Ground-state phase diagram of the hard-core lattice gas on the Shastry–Sutherland lattice

The infinite Shastry–Sutherland lattice has sites (1,−2), (−2,−1), (2,1), (−1,2), repeated with periods (6,0) and (0,6), with metric R² = x² + y². Each site has an occupation n = 0 or 1, and H = Σ V nᵢnⱼ − Σ μ nᵢ, counting each pair once, with couplings labelled by symmetry class. No two particles may form a pair of class 1, 2, 3, 4 or 5.

class | R² | example | pairs per site
1 | 8 | (4,−1) to (2,1) | 1/2
2 | 10 | (2,1) to (−1,2) | 2
3 | 20 | (−2,−1) to (2,1) | 1
4 | 32 | (1,−2) to (5,2) | 1/2
5 | 34 | (1,−2) to (−4,1) | 2
6 | 36 | (−4,1) to (2,1) | 2
8 | 68 | (4,−1) to (−4,1) | 1

Bound the ground-state energy per site, E₀, for all real V₆, V₈ and μ.

With spatial averages θ = ⟨n⟩ and P = ⟨nᵢnⱼ⟩, the energy per site is E = −μθ + 2V₆P₆ + V₈P₈. An inequality that holds in every state of a small cluster can be averaged over all the cluster's symmetry images. That makes it a linear constraint on these moments in any configuration, periodic or not. Below, a, b, c, … are the values on a cluster's sites, in order, and brackets give the classes of their pairs.

On the triangle a (4,−1), b (−4,1), c (2,1) [ac excluded; bc in class 6; ab in 8], the integer N = a−b+c has ⟨N⟩ = θ and ⟨N²⟩ = 3θ − 2P₆ − 2P₈, so N(N−1) ≥ 0 gives L₁ = θ − P₆ − P₈ ≥ 0.
On the 8-site cluster a (−1,−4), b (1,−2), c (−2,−1), d (4,−1), e (−4,1), f (2,1), g (−1,2), k (1,4) [ab, ac, ad, ae, af, bc, bd, be, bf, bg, ce, cf, cg, ck, df, dg, dk, eg, ek, fg, fk, gk excluded; ag, bk, cd, ef in 6; ak, de in 8], N = a+b+c+d+e+f+g+k has ⟨N⟩ = 8θ and ⟨N²⟩ = 8θ + 8P₆ + 4P₈, so (N−1)(N−2) ≥ 0 gives L₂ = 1 − 8θ + 4P₆ + 2P₈ ≥ 0.
On a (−1,−4), b (1,−2), c (−2,−1), d (4,−1), e (−4,1), f (2,1), g (−1,2), k (5,2), l (−5,4), m (1,4), o (7,4), p (−2,5), r (4,5), s (2,7), t (−1,8), add these lines, whose means follow the arrows:
  e + s − (c + f + g + m + p + r) → −4θ
  cp + gt + lm + pr − (ef + fs) → 2P₆
  −2(de + ds) → −4P₈
  cr + es − (bl + kt) → 0, in a further class 9, with R² = 72
  cs + er − (al + ot) → 0, in a further class 10, with R² = 80
  ct + lr − (bs + ek) → 0, in a further class 11, with R² = 82
Over 118 allowed states the least sum is −1, so L₃ = 1 − 4θ + 2P₆ − 4P₈ ≥ 0.

These, with the obvious P₆ ≥ 0 and P₈ ≥ 0, enclose a polytope with 6 vertices. As E is linear, its least value at a vertex bounds E₀ from below.

vertex | k with Lₖ = 0 | θ | P₆ | P₈ | E
I | 1, 2 | 1/4 | 1/4 | 0 | (2V₆ − μ)/4
II | 1 | 0 | 0 | 0 | 0
III | 2 | 1/8 | 0 | 0 | −μ/8
IV | 1, 3 | 1/8 | 0 | 1/8 | (V₈ − μ)/8
V | 1, 2, 3 | 1/5 | 1/10 | 1/10 | (2V₆ + V₈ − 2μ)/10
VI | 2, 3 | 3/20 | 0 | 1/10 | (2V₈ − 3μ)/20

Periodic structures realize these:
I: particles only where x − y ≡ 2 mod 3 (4-site cell).
II: the empty lattice.
III: particles only where x − y ≡ 1 mod 12 (8-site cell).
IV: particles only where x − y ≡ 1, 11 mod 24 (16-site cell).
V: particles only where y ≡ 1, 8 mod 15 (20-site cell).
VI: particles only where 4x + y ≡ 0, 5 mod 15 (20-site cell).

As all 6 are realized, the bound is always exact. A realized vertex is a ground state wherever no adjacent vertex (in brackets) is lower:
I: μ ≥ 2V₆ (II), μ ≥ 4V₆ (III), 2V₈ + μ ≥ 6V₆ (V).
II: 2V₆ ≥ μ (I), μ ≤ 0 (III), V₈ ≥ μ (IV).
III: 4V₆ ≥ μ (I), μ ≥ 0 (II), 4V₈ ≥ μ (VI).
IV: μ ≥ V₈ (II), 8V₆ ≥ V₈ + 3μ (V), V₈ + μ ≤ 0 (VI).
V: 6V₆ ≥ 2V₈ + μ (I), V₈ + 3μ ≥ 8V₆ (IV), μ ≥ 4V₆ (VI).
VI: μ ≥ 4V₈ (III), V₈ + μ ≥ 0 (IV), 4V₆ ≥ μ (V).

The last table starts from the box in which each moment has its own range, and admits the Lₖ by cluster size. It counts the region's vertices and those that a structure realizes. The searches whose results were kept took 0.1 s, with candidate clusters and inequalities already listed.

inequalities | vertices | realized | relative volume
none | 8 | 1 | 1200
up to 3 sites | 4 | 1 | 200
up to 8 sites | 4 | 3 | 1.04
up to 15 sites | 6 | 6 | 1.00